Is there a gap in a qubit chain with the move 0011 ↔ 1001 ↔ 1100?

Each site of an infinite chain has the states |0⟩, |1⟩, and H = Σhᵢ, where hᵢ acts on 4 consecutive sites as P₁ + P₂, with orthogonal projectors on
P₁: 2|0011⟩ − |1001⟩ + |1100⟩
P₂: |0101⟩
Bound Δ, the infimum of the positive spectrum over all finite defects and domain walls between zero-energy states.

All bounds are rounded outwards (lower ones down, upper ones up). The percentage width comes from the printed bounds, as does the percentage after “at least”, which is rounded down.

The moves conserve the count N(1). Up to period 3, the repeating patterns on which no term acts are 0, 1 and 011.

Upper bounds. H maps a finite defect in such patterns only to other shapes and positions of it, and any positive level among these is at least Δ (z is the Bloch phase per step, tried at ±1). A search of hundreds of defects for low levels gave these examples:
- …111 00 111… only hops, in steps of 1. On it 6H = 6 − 3z − 3z⁻¹ + 2z² + 2z⁻². At z = 1 this is 2/3.
- …000 11 000… and …000 1001 000… form a closed class, which travels in steps of 2. On it 6H = [[5+2z+2z⁻¹,−2−z⁻¹], [−2−z,1]]. At z = −1 there is 1 zero mode, and the next level is 1/3.
- …110110 0 011011… and …101101 00 101101… form a closed class, which travels in steps of 3. On it 6H = [[5+2z+2z⁻¹,−1−2z⁻¹], [−1−2z,7]]. At z = −1 the lowest level is (4 − √10)/6 ≤ 0.1397.
- …000 1111 000… reaches more than 1000 shapes. Keeping 3, 10, 40, 200, 1000 of them, always adding the narrowest neighbour (widths up to 6, 8, 14, 22, 44), and minimizing ⟨H²⟩/⟨H⟩, which ignores zero modes, gives Δ ≤ 0.675, 0.293, 0.136, 0.130, 0.130, the last at z = 1.

On 5 sites, h₁+h₂ splits the strings on which it acts into connected classes:
00011 01001 01100 (and 1 more with this spectrum): [[4,−2,2], [−2,1,−1], [2,−1,1]]/6, eigenvalues 0 (×2), 1
00101 (and 3 more with this spectrum): 1
00111 10011 11001 11100: [[4,−2,2,0], [−2,5,−3,2], [2,−3,2,−1], [0,2,−1,1]]/6, eigenvalues 0 (×2), 1/2, 3/2

On 7 sites, h₁+h₂+h₃+h₄ has these lowest classes:
the 10 strings connected to 0000111: eigenvalues 0 (×4), 0.300, 0.570, 0.627, 1.00, …
0001111 0100111 0110011 0111001 0111100 (and 1 more with this spectrum): [[4,−2,2,0,0], [−2,5,−3,2,0], [2,−3,6,−3,2], [0,2,−3,2,−1], [0,0,2,−1,1]]/6, characteristic polynomial x²(3x − 2)(6x² − 14x + 5), eigenvalues 0 (×2), (7 − √19)/6, 2/3, (7 + √19)/6
0011011 1001011 1100011 1101001 1101100: [[4,−2,2,0,0], [−2,7,−1,0,0], [2,−1,5,−2,2], [0,0,−2,1,−1], [0,0,2,−1,1]]/6, characteristic polynomial x²(x − 1)(18x² − 36x + 13), eigenvalues 0 (×2), (6 − √10)/6, 1, (6 + √10)/6
0011111 1001111 1100111 1110011 1111001 1111100: [[4,−2,2,0,0,0], [−2,5,−3,2,0,0], [2,−3,6,−3,2,0], [0,2,−3,6,−3,2], [0,0,2,−3,2,−1], [0,0,0,2,−1,1]]/6, characteristic polynomial x²(36x² − 54x + 17)(36x² − 90x + 29), eigenvalues 0 (×2), (15 − √109)/12, (9 − √13)/12, (9 + √13)/12, (15 + √109)/12
0100011 0101001 0101100: [[4,−2,2], [−2,7,−1], [2,−1,7]]/6, characteristic polynomial (x − 1)(3x² − 6x + 2), eigenvalues (3 − √3)/3, 1, (3 + √3)/3

Lower bounds. Let εₘ be the least nonzero level of m consecutive terms with open ends. Terms more than 3 apart commute, so their products are ≥ 0, and ‖h‖ ≤ 1. Squaring the block and adding its translates, as Knabe did, then gives Δ ≥ (mεₘ − 3²)/(m − 3), which no length below makes positive. More flexibly, a semidefinite program makes Σᵢⱼhᵢhⱼ/(m − |i − j|) − γΣhᵢ/m + Y⊗1 − 1⊗Y ≥ 0 on the block, where Y acts on the excited states of m − 1 terms, within each class of strings that they connect. Over all translates Y cancels and only distant products are missing, so H² ≥ γH and Δ ≥ γ.
m | largest matrix | εₘ ≥ | in the class of | unknowns in Y | γ | seconds
4 | 10 | 0.2995 | 0000111 | 30 | fails (≈ −0.34) | 0.05
5 | 15 | 0.2715 | 00001111 | 102 | fails (≈ −0.069) | 0.08
6 | 21 | 0.2272 | 000000111 | 318 | fails (≈ −0.0038) | 0.2
7 | 35 | 0.1973 | 0000001111 | 977 | 0.0688 | 2
8 | 56 | 0.1881 | 00000011111 | 2979 | 0.0850 | 11
9 | 84 | 0.1659 | 000000001111 | 8888 | 0.0941 | 148

What mattered at m = 7. Each version of that inequality is limited by a worst block state (uncertified), whose products at distance 0, 1, … add up to about the best γ, in units of its energy. With Y = 0 it has 26, ≈0, ≈0, 52, <1, ≈0, 22% of its energy on successive terms, whereas Y forces equal shares.
version | % of its energy in the leading parts of h | products by distance | γ
Y = 0 | P₁: 74, P₂: 26 | 1.000, −0.019, −0.007, −1.228, 0.019, ≈0, 0.012 | none
no products beyond distance 3 | P₁: 98, P₂: 2 | 1.000, −0.372, 0.131, −0.912 | none
full | P₁: 94, P₂: 6 | 1.0000, −0.2135, −0.0944, −0.6404, 0.0136, 0.0010, 0.0026 | 0.0688

So 0.0941 ≤ Δ ≤ 0.130, a width of 28% of the upper bound. The level ε₉ exceeds Δ by at least 27%.